Extended Bose–Hubbard model on the hexagonal diamond lattice at filling 1/3

Each site of the infinite hexagonal diamond lattice (puckered honeycomb layers, joined by axial bonds) holds any number of bosons, n = b†b. A site has 3 layer bonds and 1 axial bond.
H = −Σ_layer K_ij − Σ_axial K_ij + (1/3) Σ_layer n_i n_j + (1/3) Σ_axial n_i n_j + Σ u_i, with K_ij = b_i†b_j + h.c. and u = 2n(n − 1).
Bound e, the lowest energy per site at mean density ⟨n⟩ = 1/3.

Bounds and percentage ranges are rounded outwards (lower ends down, upper ends up). Gaps and other percentages come from the printed numbers.

Anderson's bound writes H as a sum of overlapping cluster Hamiltonians h, each at least its lowest level. A chemical potential handles the density: replacing u by v = u + 4n shifts e by 4/3. Each h conserves N = Σ n, so small N can be diagonalized (levels at or near the minimum are rounded down, to certified floors). For the tail of large N, h is bounded by a sum of one-site floors, since ±K_ij ≤ n_i + n_j, and n_i n_j ≥ 0.
A layer bond has h = −K₁₂ + (1/3)n₁n₂ + ¼(v₁ + v₂). On |1, 1⟩, |2, 0⟩ (symmetrized) it is [7/3, −2; −2, 3]. For N = 0…2 the lowest levels are 0, −0.0001, 0.639. For whole n the floor is 0.5n² − 0.5n ≥ 0 on each end, so h ≥ 0 for all N.
An axial bond has the same h as a layer bond.
So e ≥ −4/3 + 3/2 × (−0.0001) + 1/2 × (−0.0001) ≥ −1.334.

For the star of bonds around a site, let h be 0.56u + 1.56n at the centre, plus the mean of 0.33u + 1.14n − 1.5K + 0.5n n_centre over its 3 layer neighbours, plus 0.11u + 0.38n − 0.5K + (1/6)n n_centre for its axial neighbour. For N = 0…4 the lowest levels are 0, −0.1911, −0.1908, −0.047, 0.225, and none is below 0.622 from there to N = 7. For whole n the floor is 1.12n² − 1.56n ≥ 0.3n − 0.74 on the centre, 0.22n² − 0.34n ≥ 0.3n − 0.42 on each of 3 tips and 0.22n² − 0.34n ≥ 0.3n − 0.42 on one tip, so h ≥ 0.3N − 2.42, which is at least −0.02 from N = 8 on. The stars add up to H with u replaced by u + 3.08n, so e ≥ −77/75 − 0.1911 ≥ −1.218.

Trial states bound e from above. The best Gutzwiller product of one-site states that was found has probabilities P(0), P(1), … ≈ 0.693, 0.282, 0.024, 0.001, <0.001, … with |⟨b⟩| = 0.57. From its unrounded amplitudes, on-site energy 0.108, neighbours' interaction 0.074 and hopping −1.287 give e ≤ −1.105. Products of clusters of 2 sites, holding all the axial bonds, give −1.110. Those of 4 sites, holding 1/3 of the layer bonds and 1/2 of the axial bonds, give −1.113.

In the table, a cluster's bonds first have equal weights within a class, each with its share of its ends. Then each u, n, K_ij and n_i n_j gets its own weight. The chemical potential is optimized for every entry. Sectors up to the listed N are certified one by one, on symmetric states, which hold the lowest level by Perron–Frobenius. A double star is a bond and every bond that touches it. Gaps from the reweighted bounds to −1.113 are relative to T = 1.28, the size of the hopping energy in the cluster product.
clusters | sites | N ≤ | states in the largest sector | e ≥ (equal) | e ≥ (reweighted) | gap | seconds
bonds | 2, 2 | 24 | 13 | −1.334 | −1.334 | 17% | 0.2
stars | 5 | 7 | 95 | −1.219 | −1.218 | 8.2% | 0.3
hexagons | 6, 6 | 7 | 208 | −1.233 | −1.231 | 9.2% | 0.4
double stars | 8, 8 | 18 | 80643 | −1.194 | −1.186 | 5.7% | 38

Once averaged over the lattice's symmetries, a state has the same ⟨n⟩, ⟨u⟩ and ⟨K⟩ throughout each class, and reweighting exploits that. The optimum of the equally weighted double stars has these uncertified averages:
part | averages | its best share of the class's u or K
α: 2 sites of degree 4 | ⟨n⟩ = 0.37, ⟨u⟩ = 0.089 | 0.49
β: 4 sites of degree 1 | ⟨n⟩ = 0.38, ⟨u⟩ = 0.075 | 0.13
γ: 2 sites of degree 1 | ⟨n⟩ = 0.38, ⟨u⟩ = 0.074 | 0.06
1 layer bond α–α | ⟨K⟩ = 0.66 | 0.36
4 layer bonds α–β | ⟨K⟩ = 0.73 | 0.38
2 axial bonds α–γ | ⟨K⟩ = 0.74 | 0.49
δ: 2 sites of degree 4 | ⟨n⟩ = 0.31, ⟨u⟩ = 0.050 | 0.23
ε: 6 sites of degree 1 | ⟨n⟩ = 0.28, ⟨u⟩ = 0.035 | 0.09
6 layer bonds δ–ε | ⟨K⟩ = 0.57 | 0.26
1 axial bond δ–δ | ⟨K⟩ = 0.57 | 0.51
After reweighting, ⟨u⟩ = 0.069 on sites, ⟨K⟩ = 0.65 on layer bonds and ⟨K⟩ = 0.65 on axial bonds. Leaving the weights of n, of u or of the bonds unoptimized gives −1.188, −1.188 or −1.193. With all weights free, also making equivalent sites agree on every P(n) up to n = 4 adds nothing visible. Thus −1.186 ≤ e ≤ −1.113, and the Gutzwiller bound is too high by 0.62% to 6.4% of T.

With the hopping scaled by s, using reweighted stars:
s | e ≥ | Gutzwiller e ≤ | its largest |⟨b⟩|
1/4 | −0.255 | −0.180 | 0.53
1/2 | −0.568 | −0.474 | 0.55
3/4 | −0.891 | −0.786 | 0.56
5/4 | −1.547 | −1.428 | 0.57
3/2 | −1.877 | −1.755 | 0.57
2 | −2.540 | −2.411 | 0.57
As e is concave in s, the true hopping energy at s = 1 is at least (−2.54 + 1.113)/1 = −1.427 and at most (−1.113 + 0.255)/0.75 = −1.144.